Three charges, L = 1 with even parity: a lower bound from the local energy, built term by term

Particles 1, 2 and 3 move with masses 1, 1 and 0.2 and charges −1, −1 and 2, and their centre of mass is at rest. The distances of 1 and 2 from 3 are a and b, and from each other u. Throughout, ∇² stands for Σ∇ᵢ²/mᵢ and ∇f·∇g for Σ∇ᵢf·∇ᵢg/mᵢ, summed over the moving particles. E is the lowest level with orbital angular momentum 1 and even parity. In units with ħ = 1, in which the Coulomb energy of unit charges at unit distance is 1,
  H = −∇²/2 + V, with V = −2/a − 2/b + 1/u.
A large variational calculation gives E ≈ −0.129906 (computed), and the continuum for this symmetry starts at −1/12 (the symmetry rules out s orbitals). The task is to prove a lower bound without a basis set.

Use Hylleraas's coordinates s = a + b, t = a − b and u. Let p = ab, and let c = (a² + b² − u²)/(2ab) be the cosine of the angle at 3. So V = 1/u − 2s/p, and the configurations are |t| ≤ u ≤ s. The Cartesian coordinates x₁, y₁, x₂, y₂ are measured from 3. The lowest state with angular momentum 0 about the z axis is unique and has no nodes beyond those that its symmetry forces, so it is χ times a function of s, t and u that is even in t, where χ = x₁y₂ − y₁x₂. As ∇²χ = 0, ∇²(χf) = χΔf, where Δf = ∇²f + 2∇χ·∇f/χ. Then
  |∇s|² = 12 + 10c, |∇t|² = 12 − 10c, |∇u|² = 2, ∇s·∇t = 0, ∇s·∇u = s(1 − c)/u, ∇t·∇u = t(1 + c)/u, Δs = 24s/p, Δt = −24t/p, Δu = 8/u.

The local energy of φ = χ exp(−S) is
  W = Hφ/φ = V + ΔS/2 − |∇S|²/2.
For any state ψ of this form, integration by parts gives ⟨ψ|H − W|ψ⟩ = ∫|∇ψ − ψ∇φ/φ|²/2 ≥ 0, so E ≥ inf W (Barta's inequality). Here S must be finite inside the region. It may have cusps, but no kink across a surface, which would add a delta function to W. W is concave in the coefficients of S, so optimizing them is a convex problem with one constraint for each configuration, and only a few constraints are active. Adding a multiple of f to S changes W at the rate Δf/2 − ∇S·∇f. It can raise the best bound by at most its coefficient times the sum of these rates, weighted by the active constraints' Lagrange multipliers. Limits are for ε → 0⁺. Where W diverges, the constraint is that its leading coefficient is not negative, and the rates are those of that coefficient. The rates use the printed coefficients. Multipliers and optimized values are only computed. The multipliers add up to 1, apart from those where W diverges, and negligible ones are left out. “Proved” means that W ≥ the bound, with its denominators cleared, was verified rigorously for all configurations by Bernstein subdivision. Proved bounds are rounded down, and the gaps and their percentages come from the bounds and E as printed.

Start with S = αs + βu, for which
  W = (4β + 1)/u − 6α² − β² − αβs(1 − c)/u + 2(6α − 1)s/p − 5α²c.
With β = 0 and α = 0.167, E ≥ −0.307 is proved, which leaves a gap of 0.18 to the computed E.
At the optimum, the active constraints are:
  (1) s = 2/ε, t = 1/ε, u = 1/ε (both far away, in line on the same side of 3): W → −11α² − β², multiplier 1
  (2) s = 20 + ε, t = 20, u = 20 (particle 2 at 3, in line on the same side of 3): εW → 24α − 4, multiplier 0.15

Each new term comes from a scan of simple ones, with constants sized from the variational wave function. Every candidate in turn is added, with all the coefficients roughly optimized, and one is picked by how much of the gap it closes, with a penalty for a long Δf. The other candidates shown are sampled afterwards, favouring those that gain, but leaving out any that beat it or nearly tie. Pairs of the candidates shown are tried too, though some may be skipped. A pair is kept only if it looks clearly better than those tried that include the term picked and have no tiny coefficient. The search also tries dropping a term that it added earlier, or changing any constant in it. These tries are reported only when they are adopted.

Round 1. About 90 candidates are tried for a term γf, including these:
  f = t²u/s², Δf = 8t²(1 + c)/(s²u) + 4u(6 − 5c)/s² + 12t²u(6 + 5c)/s⁴ − 96t²u/(s²p).
  f = u²/s, Δf = 4(4 + c)/s + 4u²(6 + 5c)/s³ − 24u²/(sp).
  f = a²/(50 + a) + b²/(50 + b), Δf = 60/(50 + a) − 48a/(50 + a)² + 12a²/(50 + a)³ + 60/(50 + b) − 48b/(50 + b)² + 12b²/(50 + b)³.
  f = t⁴/s³, Δf = 24t²(6 − 5c)/s³ + 24t⁴(6 + 5c)/s⁵ − 168t⁴/(s³p).
  f = t²/(5 + u), Δf = 4(6 − 5c)/(5 + u) − 48t²/(p(5 + u)) − 4t²(3 + c)/(u(5 + u)²) + 4t²/(5 + u)³.
  f = ln(100 + s), Δf = 24s/(p(100 + s)) − 2(6 + 5c)/(100 + s)².
  f = t²/(s + u), Δf = 4(s²u − 4st² − 67t²u + 10u³)/(u(s + u)(s² − t²)).
With all the coefficients optimized again:
  f | rates at (1), (2) | weighted sum | best γ | bound
  t²u/s² | 0.92, −96 | −13 | −0.0070 | −0.273
  u²/s | 0.92, −24 | −2.7 | no gain (meaning under about 1% of what is left to gain)
  a²/(50 + a) + b²/(50 + b) | −3.7, 0 | −3.7 | −0.25 | −0.167
  t⁴/s³ | 0.69, −170 | −25 | −0.0024 | −0.282
  t²/(5 + u) | 0, −38 | −5.7 | no gain
  ln(100 + s) | 0, 0.2 | 0.03 | no gain
  t²/(s + u) | 0.41, −30 | −4.1 | −0.020 | −0.245
Keep a²/(50 + a) + b²/(50 + b), so that S = αs + βu + γ(a²/(50 + a) + b²/(50 + b)).
With γ = −0.25, β = 0.12 and α = 0.22, E ≥ −0.168 is proved, which leaves a gap of 0.038.
At the optimum, the active constraints are:
  (1) s = 27.4, t = 15.1, u = 16.2 (30° apart as seen from 3): multiplier 0.87
  (2) s = 1015, t = 1000, u = 1015 (in line on opposite sides of 3): multiplier 0.13

Round 2. About 80 candidates are tried for a term δf, including these:
  f = t²/u, Δf = −4t²(2 + c)/u³ + 4(6 − 5c)/u − 48t²/(up).
  f = t²/(300 + t²), Δf = 4(6 − 5c)/(300 + t²) − 48t²/(p(300 + t²)) + 20t²(5c − 6)/(300 + t²)² + 48t⁴/(p(300 + t²)²) + 16t⁴(6 − 5c)/(300 + t²)³.
  f = ln(300 + s²), Δf = 4(6 + 5c)/(300 + s²) + 48s²/(p(300 + s²)) − 8s²(6 + 5c)/(300 + s²)².
  f = u/(10 + s), Δf = 8/(u(10 + s)) + 2s(c − 1)/(u(10 + s)²) − 24su/(p(10 + s)²) + 4u(6 + 5c)/(10 + s)³.
With all the coefficients optimized again:
  f | rates at (1), (2) | weighted sum | best δ | bound
  t²/u | −2.7, 1.3 | −2.2 | −0.019 | −0.145
  t²/(300 + t²) | −0.050, 0.00000027 | −0.043 | −0.25 | −0.162
  ln(300 + s²) | −0.020, 0.0024 | −0.017 | −1.7 | −0.155
  u/(10 + s) | 0.0099, −0.0016 | 0.0084 | 2.9 | −0.151
Keep t²/u, so that S = αs + βu + γ(a²/(50 + a) + b²/(50 + b)) + δt²/u.
With δ = −0.02, γ = −0.057, β = 0.08 and α = 0.149, E ≥ −0.1462 is proved, which leaves a gap of 0.016.
At the optimum, the active constraints are:
  (1) s = 22.5, t = 0, u = 13.4 (73° apart as seen from 3): multiplier 0.79
  (2) s = 54, t = 38, u = 38 (in line on the same side of 3): multiplier 0.21
  (3) s = ε, t = 0, u = ε (both at 3, in line on opposite sides of 3): εW → 48α + 4β + 22δ − 7, multiplier 0.0017
Constraint (1) lies on t = 0, where
  W = −10δ(s² − 2u²)/(s²u) + 8(6α − 1)/s + (4β + 12δ + 1)/u + 60γ/(50 + 0.5s) − 24γs/(50 + 0.5s)² + 3γs²/(50 + 0.5s)³ − 11(s² − u²)(α + γs/(50 + 0.5s) − 0.25γs²/(50 + 0.5s)²)²/s² − (αu/s + β + γu/(50 + 0.5s) − 0.25γsu/(50 + 0.5s)²)².

Round 3. About 80 candidates are tried for a term ηf, including these:
  f = ln(30 + s − u), Δf = −8/(u(30 + s − u)) + 24s/(p(30 + s − u)) − 2(7 + 5c)/(30 + s − u)² + 2s(1 − c)/(u(30 + s − u)²).
  f = t²/(30 + s)³, Δf = 4(6 − 5c)/(30 + s)³ − 48t²/(p(30 + s)³) − 72st²/(p(30 + s)⁴) + 24t²(6 + 5c)/(30 + s)⁵.
  f = u²/(s + u), Δf = 4(5s² − 4su − 3t² − 10u²)/((s + u)(s² − t²)).
  f = u²/(300 + s²), Δf = 20/(300 + s²) + 8s²(c − 1)/(300 + s²)² − 4u²(6 + 5c)/(300 + s²)² − 48s²u²/(p(300 + s²)²) + 16s²u²(6 + 5c)/(300 + s²)³.
  f = su, Δf = 2s(5 − c)/u + 24su/p. It makes ε²W → −η² at s = 1/ε + 20, t = 0, u = 20, so η = 0.
  f = t²/(300 + s²), Δf = 4(6 − 5c)/(300 + s²) − 48t²/(p(300 + s²)) − 4t²(6 + 5c)/(300 + s²)² − 48s²t²/(p(300 + s²)²) + 16s²t²(6 + 5c)/(300 + s²)³.
  f = u²/(30 + s)³, Δf = 20/(30 + s)³ + 12s(c − 1)/(30 + s)⁴ − 72su²/(p(30 + s)⁴) + 24u²(6 + 5c)/(30 + s)⁵.
With all the coefficients optimized again:
  f | rates at (1), (2), (3) | weighted sum | best η | bound
  ln(30 + s − u) | −0.0018, −0.025, 1.5 | −0.0041 | −2.3 | −0.1400
  t²/(30 + s)³ | 0.000063, −0.000044, 0 | 0.000041 | 54 | −0.1445
  u²/(s + u) | 0.040, 0.21, −9 | 0.060 | 0.18 | −0.1397
  u²/(300 + s²) | 0.0047, 0.023, 0 | 0.0085 | 0.73 | −0.1408
  t²/(300 + s²) | 0.011, −0.0092, 0 | 0.0068 | 0.31 | −0.1445
  u²/(30 + s)³ | 0.000031, 0.00013, 0 | 0.000052 | 130 | −0.1405
Keep u²/(s + u), so that S = αs + βu + γ(a²/(50 + a) + b²/(50 + b)) + δt²/u + ηu²/(s + u).
With η = 0.18, δ = −0.013, γ = −0.12, β = −0.03 and α = 0.196, E ≥ −0.14 is proved, which leaves a gap of 0.010.
At the optimum, the active constraints are:
  (1) s = 30, t = 10, u = 16.7 (56° apart as seen from 3): multiplier 0.89
  (2) s = 12, t = 0, u = 12 (in line on opposite sides of 3): multiplier 0.11
Constraint (2) lies on s = u, t = 0, where
  W = (48α + 4β + 22δ − 9η − 7)/u + 60γ/(50 + 0.5u) − 24γu/(50 + 0.5u)² + 3γu²/(50 + 0.5u)³ − (α + β + 0.5η + γu/(50 + 0.5u) − 0.25γu²/(50 + 0.5u)²)².

Round 4. About 80 candidates are tried for a term ζf, including these:
  f = u²/s.
  f = t²/(1000 + u²), Δf = 4(6 − 5c)/(1000 + u²) − 48t²/(p(1000 + u²)) − 4t²(7 + 2c)/(1000 + u²)² + 16t²u²/(1000 + u²)³.
  f = su. It makes ε²W → −ζ² at s = 1/ε + 20, t = 0, u = 20, so ζ = 0.
  f = t²/(5 + u)², Δf = 4(6 − 5c)/(5 + u)² − 48t²/(p(5 + u)²) − 8t²(3 + c)/(u(5 + u)³) + 12t²/(5 + u)⁴.
The rates are left out, because not all their weighted sums are reliable.
With all the coefficients optimized again:
  f | best ζ | bound
  u²/s | −0.034 | −0.1372
  t²/(1000 + u²) | −0.26 | −0.1395
  t²/(5 + u)² | 0.30 | −0.1393
Keep u²/s, so that S = αs + βu + γ(a²/(50 + a) + b²/(50 + b)) + δt²/u + ηu²/(s + u) + ζu²/s.
With ζ = −0.03, η = 0.32, δ = −0.015, γ = −0.11, β = −0.095 and α = 0.2003, E ≥ −0.1374 is proved, which leaves a gap of 0.0075.

So far, S = 0.2003s − 0.095u − 0.11(a²/(50 + a) + b²/(50 + b)) − 0.015t²/u + 0.32u²/(s + u) − 0.03u²/s
gives E ≥ −0.1374. The gap is 4.2% of the first one, and 16% of the binding energy. Optimized, all the terms give −0.1372, and leaving out one that was added earlier would give:
  without a²/(50 + a) + b²/(50 + b): −0.232
  without t²/u: −0.153
  without u²/(s + u): −0.1426

The search went further. Those steps are left out, as each gained little or was not proved, but they did lead to a better bound. The best one proved is E ≥ −0.1363, which leaves a gap of 0.0064, and comes from
  S = 0.1976s − 0.145u − 0.1(a²/(50 + a) + b²/(50 + b)) − 0.016t²/u + 0.35u²/(s + u) − 0.04u²/s + 0.1u²/(50 + u).